Building the Kantorovich potential of five electrons on 11 sites of a diamond lattice

A finite lattice model has five electrons, at most one per site. With coordinates in units of 1/√3, the sites are A (4,2,0), B (1,1,1), C (3,3,1), D (0,0,2), E (4,4,2), F (3,1,3), G (1,3,3), H (3,5,3), J (2,0,4), K (0,2,4), L (2,4,4). The Coulomb pair energy 120/r is rounded to w = 120, 73, 63, 52, 48, 42, 40, 37, 35 at squared distances r² = 1, 8/3, 11/3, 16/3, 19/3, 8, 9, 32/3, 35/3. The mean occupations are ρ = A 0.3, B 0.3, C 0.45, D 0.25, E 0.5, F 0.8, G 0.45, H 0.75, J 0.4, K 0.3, L 0.5. A plan is a mixture of configurations (lists of occupied sites) with these means, and V is the least mean repulsion of any plan. No quantum state with these occupations has less.

The pair energies are
   B   C   D   E  F  G   H   J   K   L
A 63 120  42  73 63 48  48  42  37  42
B     73 120  48 73 73  42  63  63  48
C         48 120 73 73  73  48  48  63
D             37 63 63  35  73  73  42
E                63 63 120  42  42  73
F                   73  52 120  63  63
G                       73  63 120 120
H                           40  48 120
J                               73  52
K                                   73

Given any potential u on the sites, call a configuration's repulsion minus its sum of u its net energy. If c is the lowest of the 462 net energies, averaging gives V ≥ c + Σ u_i ρ_i. Start from the potential of ρ less the one unit of charge nearest the site (its own first), rounded: u = A 205, B 234, C 275, D 197, E 274, F 267, G 285, H 263, J 223, K 225, L 279. The lowest is BEFKL, with c = 609 − 234 − 274 − 267 − 225 − 279 = −670, so V ≥ −670 + 1277 = 607.

If every lowest configuration has at most k electrons in a set S, but ρ(S) > k, raising u on S by δ gains δ(ρ(S) − k), until a fuller configuration ties. Each step scans many sets for an S with a large gain. It lists the configurations that are lowest, then one that ties with them soonest and its present net energy.
1. S = FHJ has ρ = 1.95 but gets 1 from BEFKL. CDFGH has 2 there, at 626 − 275 − 197 − 267 − 285 − 263 = −661, so δ = 9. Now u = (205, 234, 275, 197, 274, 276, 285, 272, 232, 225, 279), c = −679, V ≥ 615.55.
2. S = FJ has ρ = 1.2 but gets 1 from BEFKL, CDFGH. CFGHJ has 2 there, at 688 − 275 − 276 − 285 − 272 − 232 = −652, so δ = 27. Now u = (205, 234, 275, 197, 274, 303, 285, 272, 259, 225, 279), c = −706, V ≥ 620.95.
3. S = ACEGHKL has ρ = 3.25 but gets 3 from BEFKL, CDFGH, CFGHJ. AEFKL has 4 there, at 592 − 205 − 274 − 303 − 225 − 279 = −694, so δ = 12. Now u = (217, 234, 287, 197, 286, 303, 297, 284, 259, 237, 291), c = −742, V ≥ 623.95.
4. S = EH has ρ = 1.25 but gets 1 from AEFKL, BEFKL, CDFGH, CFGHJ. BEGHJ has 2 there, at 627 − 234 − 286 − 297 − 284 − 259 = −733, so δ = 9. Now u = (217, 234, 287, 197, 295, 303, 297, 293, 259, 237, 291), c = −751, V ≥ 626.2.
5. S = HL has ρ = 1.25 but gets 1 from AEFKL, BEFKL, BEGHJ, CDFGH, CFGHJ. BCHJL has 2 there, at 622 − 234 − 287 − 293 − 259 − 291 = −742, so δ = 9. Now u = (217, 234, 287, 197, 295, 303, 297, 302, 259, 237, 300), c = −760, V ≥ 628.45.
6. S = DEFHJL has ρ = 3.2 but gets 3 from AEFKL, BCHJL, BEFKL, BEGHJ, CDFGH, CFGHJ. CDFHL has 4 there, at 632 − 287 − 197 − 303 − 302 − 300 = −757, so δ = 3. Now u = (217, 234, 287, 200, 298, 306, 297, 305, 262, 237, 303), c = −769, V ≥ 629.05.
7. S = ABFH has ρ = 2.15 but gets 2 from AEFKL, BCHJL, BEFKL, BEGHJ, CDFGH, CDFHL, CFGHJ. BEFHK has 3 there, at 614 − 234 − 298 − 306 − 305 − 237 = −766, so δ = 3. Now u = (220, 237, 287, 200, 298, 309, 297, 308, 262, 237, 303), c = −775, V ≥ 629.5.
8. S = ABCEFGHL has ρ = 4.05 but gets 4 from AEFKL, BCHJL, BEFHK, BEFKL, BEGHJ, CDFGH, CDFHL, CFGHJ. BEFGH has 5 there, at 680 − 237 − 298 − 309 − 297 − 308 = −769, so δ = 6. Now u = (226, 243, 293, 200, 304, 315, 303, 314, 262, 237, 309), c = −799, V ≥ 629.8.
9. S = AH has ρ = 1.05 but gets at most 1 from AEFKL, BCHJL, BEFGH, BEFHK, BEFKL, BEGHJ, CDFGH, CDFHL, CFGHJ. ADFGH has 2 there, at 560 − 226 − 200 − 315 − 303 − 314 = −798, so δ = 1. Now u = (227, 243, 293, 200, 304, 315, 303, 315, 262, 237, 309), c = −800, V ≥ 629.85.

The lowest configurations can now be mixed into ρ, and such a plan attains the bound:
probability | configuration | repulsion | sum of u
0.25 | AEFKL | 73 + 63 + 37 + 42 + 63 + 42 + 73 + 63 + 63 + 73 = 592 | 1392
0.2 | CDFHL | 48 + 73 + 73 + 63 + 63 + 35 + 42 + 52 + 63 + 120 = 632 | 1432
0.15 | BEGHJ | 48 + 73 + 42 + 63 + 63 + 120 + 42 + 73 + 63 + 40 = 627 | 1427
0.15 | CFGHJ | 73 + 73 + 73 + 48 + 73 + 52 + 120 + 73 + 63 + 40 = 688 | 1488
0.05 | AFGHJ | 63 + 48 + 48 + 42 + 73 + 52 + 120 + 73 + 63 + 40 = 622 | 1422
0.05 | BCHJL | 73 + 42 + 63 + 48 + 73 + 48 + 63 + 40 + 120 + 52 = 622 | 1422
0.05 | BEFGH | 48 + 73 + 73 + 42 + 63 + 63 + 120 + 73 + 52 + 73 = 680 | 1480
0.05 | BEFHK | 48 + 73 + 42 + 63 + 63 + 120 + 42 + 52 + 63 + 48 = 614 | 1414
0.05 | CDFGH | 48 + 73 + 73 + 73 + 63 + 63 + 35 + 73 + 52 + 73 = 626 | 1426
Hence V = 0.25·592 + 0.2·632 + 0.15·627 + 0.15·688 + 0.05·622 + 0.05·622 + 0.05·680 + 0.05·614 + 0.05·626 = 629.85, which is 143.41 below the mean field, Σ_{i<j} w_ij ρ_i ρ_j ≈ 773.26. Relative to that 143.41, the gap was 16% initially, 6.2% after step 2, 0.98% after step 5, 0.24% after step 7 and 0.035% after step 8.

An error in the potential leaves the bound valid, at this price:
change | a lowest configuration | change in c | change in Σ u_i ρ_i | loss
u_F + 5 | ADFGH | −5 | 4 | 1
u_F − 5 | BCHJL | 0 | −4 | 4
u_E + 5 | AEFKL | −5 | 2.5 | 2.5
u_E − 5 | ADFGH | 0 | −2.5 | 2.5
u_C + 5 | BCHJL | −5 | 2.25 | 2.75
u_C − 5 | ADFGH | 0 | −2.25 | 2.25
u_J + 5 | AFGHJ | −5 | 2 | 3
u_J − 5 | ADFGH | 0 | −2 | 2